A lower bound from overlapping impurity models for an 11-site piece of the triangular lattice in the Hubbard model

The sites, with one orbital each, lie on a triangular grid:

 1   2   3       4   5
       6   7   8       9
                10  11

The 13 nearest-neighbour bonds are 1–2–3, 4–5, 6–7–8, 10–11, 2–6, 3–6, 3–7, 4–8, 5–9, 8–10 and 9–11. The Hamiltonian is H = −t Σ hᵢⱼ + U Σ nᵢ↑nᵢ↓, where hᵢⱼ = Σσ (c†ᵢσ cⱼσ + h.c.) hops along a bond. Here t = 1 and U = 6, so energies are in units of t.

We bound E₀, the lowest energy of this finite lattice model with 11 electrons, by writing H as small impurity models plus free electrons.

Bounds are rounded outwards (lower ones down, upper ones up). Gaps and their percentages come from the printed numbers.

The one-electron levels are −2.746, −2.020, −1.207, −1, −0.607, 0.426, 1 (twice), 1.190, 1.760 and 2.205, so 11 free electrons leave an open shell, with one in the orbital at 0.426. The best determinant found gives −3.846 and a Lanczos vector of spin 1/2 over 213,444 determinants gives E₀ ≤ −4.862. The difference, 1.016, serves as the correlation energy.

Let P be the spin-summed density matrix of free electrons at a temperature τ. For τ = 2, the best of seven tried for single sites, the chemical potential is 0.02 and the occupations, each rounded from its full value, are 1.60, 1.47, 1.30, 1.25, 1.16, 0.90, 0.76 (×2), 0.72, 0.59 and 0.50. In P, site i is tied to just one other orbital, its bath fᵢ ∝ Σ Pᵢⱼcⱼ over j ≠ i. Since 6n↑n↓ = 3(n − 1)² + 3(n − 1), we take from H, for each site, the two-orbital piece 3(nᵢ − 1)² − vΣσ(c†ᵢσfᵢσ + h.c.) + a(nᵢ − 1) + b(Σσ f†ᵢσfᵢσ − 1), with fᵢ normalized. What remains has no interaction, and the lowest energies of all the parts add up to a lower bound, although the fᵢ overlap. A piece's lowest energy is taken over all electron numbers. Below, fᵢ is row i of 100P, rounded and without its smallest entries, for the first of the equivalent sites; v, a and b are tuned; and the slack is the piece's mean in the symmetry-averaged trial state less its bound.

sites | fᵢ ∝ | v | a | b | energy ≥ | slack
1 | 24c₂ | 0.47 | −0.08 | 0.08 | −0.2708 | 0.071
2 | 24c₁ + 22c₃ + 22c₆ | 0.69 | −0.16 | −0.26 | −0.5387 | 0.144
3, 6 | 23c₆ + 22c₂ + 22c₇ | 0.69 | 0.1 | −0.37 | −0.5466 | 0.165
4, 10 | 24c₅ + 23c₈ | 0.66 | −0.21 | 0 | −0.4997 | 0.126
5, 11 | 24c₄ + 24c₉ | 0.74 | −0.21 | 0 | −0.6090 | 0.130
7 | 23c₈ + 22c₃ + 22c₆ | 0.65 | −0.05 | −0.26 | −0.4865 | 0.177
8 | 23c₄ + 23c₇ + 23c₁₀ | 0.9 | −0.11 | −0.03 | −0.8434 | 0.223
9 | 24c₅ + 24c₁₁ | 0.67 | −0.22 | 0 | −0.5132 | 0.119

The 11 pieces add up to at least −5.9632. H's one-body matrix less theirs has eigenvalues e = −0.019, 0.025, 0.208, 0.210 (three times), 0.212, 0.219, 0.222, 0.273 and 0.700, and the remainder is Σ e(n − 1) over those orbitals. With 11 electrons Σ e(n − 1) is at least −0.993, so E₀ ≥ −0.993 − 5.9632 = −6.9562. The 11 pieces' slacks add up to 1.576, which is 75% of the 2.0942 between this and the upper bound.

With P unrounded, τ sets how far the baths reach. A piece can also be a bond with its baths (orthogonalized to it and each other), any one-body terms and tuned shares of U. Each bound is found and verified in about 0.1 s for sites and 0.8 s for bonds, and gaps are shares of the correlation energy.

τ | neighbours' share of Σ Pᵢⱼ², i ≠ j | E₀ ≥ from 11 sites | gap | E₀ ≥ from 13 bonds | gap
0.1 | 90% | −7.924 | 301% | −6.563 | 167%
0.2 | 91% | −7.751 | 284% | −6.465 | 158%
0.3 | 92% | −7.663 | 276% | −6.343 | 146%
0.5 | 95% | −7.311 | 241% | −6.060 | 118%
0.7 | 98% | −7.047 | 215% | −5.809 | 93%
1 | 99% | −6.861 | 197% | −5.565 | 69%
2 | 99.9% | −6.857 | 196% | −5.481 | 61%

At τ = 2, the 16 connected triples with their baths (up to six orbitals, 24 s) give E₀ ≥ −5.135, a gap of 27%. Without baths, the bounds and gaps are −14.346 (933%) for sites, −10.942 (598%) for bonds, −7.170 (227%) for triples and −5.697 (82%) for connected sets of four. At best, −5.135 ≤ E₀ ≤ −4.862. At other U, the best of those temperatures give:

U | best determinant | E₀ ≤ | τ | E₀ ≥ from sites | gap | τ | E₀ ≥ from bonds | gap
0.5 | −13.3464 | −13.3862 | 0.3 | −13.6032 | 545% | 0.3 | −13.4639 | 195%
1 | −11.966 | −12.127 | 0.3 | −12.552 | 264% | 0.3 | −12.303 | 109%
2 | −9.251 | −9.892 | 0.5 | −10.858 | 151% | 0.7 | −10.276 | 60%
4 | −5.496 | −6.645 | 1 | −8.447 | 157% | 1 | −7.273 | 55%
8 | −2.935 | −3.795 | 2 | −5.647 | 215% | 2 | −4.275 | 56%